Slowest relaxation of a stirred mixture of 4 species

N particles react by
2A ⇌ A + C, k = 1 forward, 1 back
2A ⇌ C + D, k = 2 forward, 2 back
A + D ⇌ 2B, k = 1 forward, 1 back
B + C ⇌ B + D, k = 3 forward, 3 back
B + C ⇌ 2C, k = 2 forward, 2 back
2C ⇌ 2D, k = 1 forward, 1 back
at rates k·nn′/N, or k·n(n − 1)/N for like reactants. Bound the master equation's least nonzero decay rate Δ, over all compositions, as N → ∞.

All bounds are rounded outwards (lower ones down, upper ones up). The percentage width comes from the printed bounds.

Write dp/dt = −Hp/N. Detailed balance holds at A:B:C:D = 1:1:1:1, so H is similar to a sum of positive terms hᵢⱼ, one for each pair of particles. Two particles: H = [[6,−1,−2], [−2,1,0], [−4,0,2]] on AA,AC,CD; H = [[1,−2], [−1,2]] on AD,BB; H = [[5,−3,−4,0], [−3,3,0,0], [−2,0,6,−2], [0,0,−2,2]] on BC,BD,CC,DD; and H = 0 on any other pair. So a pair term has norm at most 9.316.

Upper bounds. The fractions obey a′ = −5a² + ac − ad + b² + 4cd, b′ = 2ad − 2b² − 2bc + 2c², c′ = 3a² − ac − bc + 3bd − 4c² − 2cd + 2d², d′ = 2a² − ad + b² + 3bc − 3bd + 2c² − 2cd − 2d². Near an equilibrium, linear observables are eigenfunctions up to an error of order 1/√N, so each nonzero eigenvalue x of the linearized dynamics is at least Δ. Its matrix is minus the Jacobian. For example, by composition A:B:C:D,
1:1:1:1 has [[10,−2,−5,−3], [−2,6,−2,−2], [−5,−2,12,−5], [−3,−2,−5,10]]/4, x(x − 2)(4x − 13)(4x − 17) = 0, so Δ ≤ 2.

Lower bounds. H² sums products of pair terms that coincide (≥ 0), share one particle (T) or are disjoint (R ≥ 0). If T + tR ≥ κH for n particles and some fixed t, averaging over the n-subsets of N particles gives T + tR(n − 3)/(N − 3) ≥ κH(N − 2)/(n − 2). For large N the left side is at most H², so Δ ≥ κ/(n − 2).

Lower bounds on Δ as n grows. Knabe's version uses only the n-particle gap ε and the pair term's norm, and the other columns are κ/(n − 2):
n | largest matrix | gap ε of H ≥ | Knabe (ε − 9.316)/(n − 2) | t = 0 | t = 1 | t = 100 | seconds
3 | 20 | 0.5474 | none | fails (≈ −3.5) | fails (≈ −3.5) | fails (≈ −3.5) | 0.01
4 | 35 | 2.446 | none | fails (≈ −1.8) | fails (≈ −1.1) | 0.646 | 0.02
5 | 56 | 4.833 | none | fails (≈ −0.86) | 0.213 | 1.973 | 0.03
7 | 120 | 10.85 | 0.3068 | fails (≈ −0.011) | 1.38 | 1.989 | 0.06
10 | 286 | 17.03 | 0.964 | 0.444 | 1.63 | 1.9939 | 0.4

So 1.9939 ≤ Δ ≤ 2, a width of 0.31% of the upper bound. A worst state (uncertified) at n = 10, t = 100 has mean composition 23:30:24:23%, against 25:25:25:25% for the best equilibrium above.